A sum of squares for a Heisenberg magnet on a graph of seven sites and eleven bonds

Site i has spin sᵢ and spin vector Sᵢ (ħ = 1). Enclose the lowest eigenvalue E₀ of
  (a) H = 2S₁·S₂ + 2S₁·S₃ + 2S₂·S₃ + 2S₂·S₄ + 2S₃·S₅ + 2S₄·S₅ + 3S₄·S₆ + 3S₄·S₇ + 3S₅·S₆ + 3S₅·S₇ + 2S₆·S₇, with all spins 1/2
  (b) H = 2S₁·S₂ + 2S₁·S₃ + S₂·S₃ + 2S₂·S₄ + 2S₃·S₅ + 2S₄·S₅ + 2S₄·S₆ + 2S₄·S₇ + 2S₅·S₆ + 2S₅·S₇ + 3S₆·S₇, with all spins 1/2

Bounds are rounded outwards (lower ones down, upper ones up). Percentages come from the rounded numbers as printed.

(a) The aim is to write the energy as a constant plus squares A†A, whose means cannot be negative. Write [i j] for 4Sᵢ·Sⱼ. For spins ½, [i j]² = 3 − 2[i j] and [i j][j k] + [j k][i j] = 2[i k]. H is unchanged by the site permutations (6 7) and (2 3)(4 5). Average the ground state over the group that these generate, and write ≃ between operators that then have equal means. Let K = 4H ≃ 4[1 2] + 2[2 3] + 4[2 4] + 2[4 5] + 12[4 6] + 2[6 7], and take
  A₁ = 3 + [1 2] + [1 3] + [2 3]
    A₁² = 18 + 6[1 2] + 6[1 3] + 6[2 3] ≃ 18 + 12[1 2] + 6[2 3]
  A₂ = 15 + 3[3 5] + 2[4 5] + 4[5 6] + 4[5 7]
    A₂² = 360 + 72[3 5] + 52[4 5] + 88[5 6] + 88[5 7] + 12[3 4] + 24[3 6] + 24[3 7] + 16[4 6] + 16[4 7] + 32[6 7] ≃ 360 + 72[2 4] + 52[4 5] + 208[4 6] + 12[2 5] + 48[2 6] + 32[6 7]
  A₃ = 4 − [3 4] − 2[3 6] − 2[3 7]
    A₃² = 43 − 10[3 4] − 24[3 6] − 24[3 7] + 4[4 6] + 4[4 7] + 8[6 7] ≃ 43 − 10[2 5] − 48[2 6] + 8[4 6] + 8[6 7]
Let W = 6A₁² + A₂² + A₃², and compare it with the energy term by term:
operator | coefficient in W | in 18K
[1 2] | 6·12 = 72 | 72
[2 3] | 6·6 = 36 | 36
[2 4] | 72 | 72
[4 5] | 52 | 36
[4 6] | 208 + 8 = 216 | 216
[6 7] | 32 + 8 = 40 | 36
[2 5] | 12 − 10 = 2 | 0
[2 6] | 48 − 48 = 0 | 0
1 | 6·18 + 360 + 43 = 511 | 0
So 18K ≃ W − 511 − 16[4 5] − 4[6 7] − 2[2 5]. As ⟨W⟩ ≥ 0 and each bracket is −3 or 1, 4E₀ ≥ (−511 − 16 − 4 − 2)/18 = −533/18 ≥ −29.6112.

For an upper bound, take 2a + 3b − 2c − 2d, where a = (1,2)(4,6)(5,7), b = (1,2)(4,7)(5,6), c = (1,2)(3,5)(4,6), d = (1,3)(2,4)(5,7) are products of singlets (↑↓ − ↓↑)/√2, with the free spin up. Between two of them, Sᵢ·Sⱼ is −3/4 or 3/4 times the overlap if their bonds link i to j in an odd or even number of steps, and otherwise 0. So
  ⟨a|H|a⟩ = (3/4)(−2 − 3 − 3) = −6
  ⟨a|b⟩ = 1/2, ⟨a|H|b⟩ = (3/8)(−2 + 2 − 3 − 3 − 3 − 3 + 2) = −15/4
  ⟨a|c⟩ = −1/2, ⟨a|H|c⟩ = (−3/8)(−2 − 2 − 3 − 3) = 15/4
  ⟨a|d⟩ = −1/4, ⟨a|H|d⟩ = (−3/16)(−2 − 2 + 2 − 2 − 3 − 3) = 15/8
  ⟨b|H|b⟩ = (3/4)(−2 − 3 − 3) = −6
  ⟨b|c⟩ = −1/4, ⟨b|H|c⟩ = (−3/16)(−2 − 2 + 2 − 3 − 3 − 3 − 3 + 2) = 9/4
  ⟨b|d⟩ = −1/8, ⟨b|H|d⟩ = (−3/32)(−2 − 2 + 2 − 2 − 2 + 2 − 3 − 3 − 3 − 3 + 2) = 21/16
  ⟨c|H|c⟩ = (3/4)(−2 − 2 − 3) = −21/4
  ⟨c|d⟩ = 1/8, ⟨c|H|d⟩ = (3/32)(−2 − 2 + 2 − 2 − 2 + 2 − 3 − 3 − 3 − 3 + 2) = −21/16
  ⟨d|H|d⟩ = (3/4)(−2 − 2 − 3) = −21/4
and ⟨H⟩ = [4·(−6) + 12·(−15/4) − 8·(15/4) − 8·(15/8) + 9·(−6) − 12·(9/4) − 12·(21/16) + 4·(−21/4) + 8·(−21/16) + 4·(−21/4)]/[4 + 12·(1/2) − 8·(−1/2) − 8·(−1/4) + 9 − 12·(−1/4) − 12·(−1/8) + 4 + 8·(1/8) + 4] = −1053/154 ≤ −6.8376.

Hence −7.4028 ≤ E₀ ≤ −6.8376, a gap of 8.3% of the trial energy's depth below the spectrum's mean (at 0). Numerically (uncertified) E₀ ≈ −7.0771, so the lower bound has 58% of the slack.

(b) Average as before. Let K = 4H ≃ 4[1 2] + [2 3] + 4[2 4] + 2[4 5] + 8[4 6] + 3[6 7], and take
  A₁ = 4 + 2[1 2] + 4[1 4] + 2[2 4] + [3 4]
    A₁² = 91 + 24[1 2] + 8[1 4] + 24[2 4] + 6[3 4] + 4[1 2][3 4] + 8[1 3] + 4[2 3] ≃ 91 + 32[1 2] + 8[1 4] + 24[2 4] + 6[2 5] + 4[1 2][3 4] + 4[2 3]
  A₂ = [2 6] + [2 7]
    A₂² = 6 − 2[2 6] + 2[6 7] − 2[2 7] ≃ 6 − 4[2 6] + 2[6 7]
  A₃ = 7 + 2[1 2] + 2[1 3] + [2 3] − [3 4]
    A₃² = 79 + 24[1 2] + 24[1 3] + 20[2 3] − 16[3 4] − 4[1 2][3 4] − 4[1 4] − 2[2 4] ≃ 79 + 48[1 2] + 20[2 3] − 16[2 5] − 4[1 2][3 4] − 4[1 4] − 2[2 4]
  A₄ = 12 + 3[3 5] + 2[4 5] + 4[5 6] + 4[5 7]
    A₄² = 279 + 54[3 5] + 40[4 5] + 64[5 6] + 64[5 7] + 12[3 4] + 24[3 6] + 24[3 7] + 16[4 6] + 16[4 7] + 32[6 7] ≃ 279 + 54[2 4] + 40[4 5] + 160[4 6] + 12[2 5] + 48[2 6] + 32[6 7]
Let W = A₁² + 12A₂² + A₃² + A₄²:
operator | in W | in 20K
[1 2] | 32 + 48 = 80 | 80
[2 3] | 4 + 20 = 24 | 20
[2 4] | 24 − 2 + 54 = 76 | 80
[4 5] | 40 | 40
[4 6] | 160 | 160
[6 7] | 12·2 + 32 = 56 | 60
[1 4] | 8 − 4 = 4 | 0
[2 5] | 6 − 16 + 12 = 2 | 0
[1 2][3 4] | 4 − 4 = 0 | 0
[2 6] | 12·(−4) + 48 = 0 | 0
1 | 91 + 12·6 + 79 + 279 = 521 | 0
So 20K ≃ W − 521 − 4[2 3] + 4[2 4] + 4[6 7] − 4[1 4] − 2[2 5]. Thus 4E₀ ≥ (−521 − 4 − 12 − 12 − 4 − 2)/20 = −111/4 = −27.75.

For an upper bound, take a + b − c, where a = (1,2)(3,5)(6,7), b = (1,2)(4,5)(6,7), c = (2,4)(3,5)(6,7). So
  ⟨a|H|a⟩ = (3/4)(−2 − 2 − 3) = −21/4
  ⟨a|b⟩ = 1/2, ⟨a|H|b⟩ = (3/8)(−2 − 2 − 2 − 3) = −27/8
  ⟨a|c⟩ = −1/2, ⟨a|H|c⟩ = (−3/8)(−2 − 2 − 2 − 3) = 27/8
  ⟨b|H|b⟩ = (3/4)(−2 − 2 − 3) = −21/4
  ⟨b|c⟩ = −1/4, ⟨b|H|c⟩ = (−3/16)(−2 + 2 − 1 − 2 − 2 − 2 − 3) = 15/8
  ⟨c|H|c⟩ = (3/4)(−2 − 2 − 3) = −21/4
and ⟨H⟩ = [−21/4 + 2·(−27/8) − 2·(27/8) − 21/4 − 2·(15/8) − 21/4]/[1 + 2·(1/2) − 2·(−1/2) + 1 − 2·(−1/4) + 1] = −6.

Hence −6.9375 ≤ E₀ ≤ −6, a gap of 16% of the trial energy's depth below the spectrum's mean (at 0). Numerically E₀ ≈ −6.1180, so the lower bound has 87% of the slack.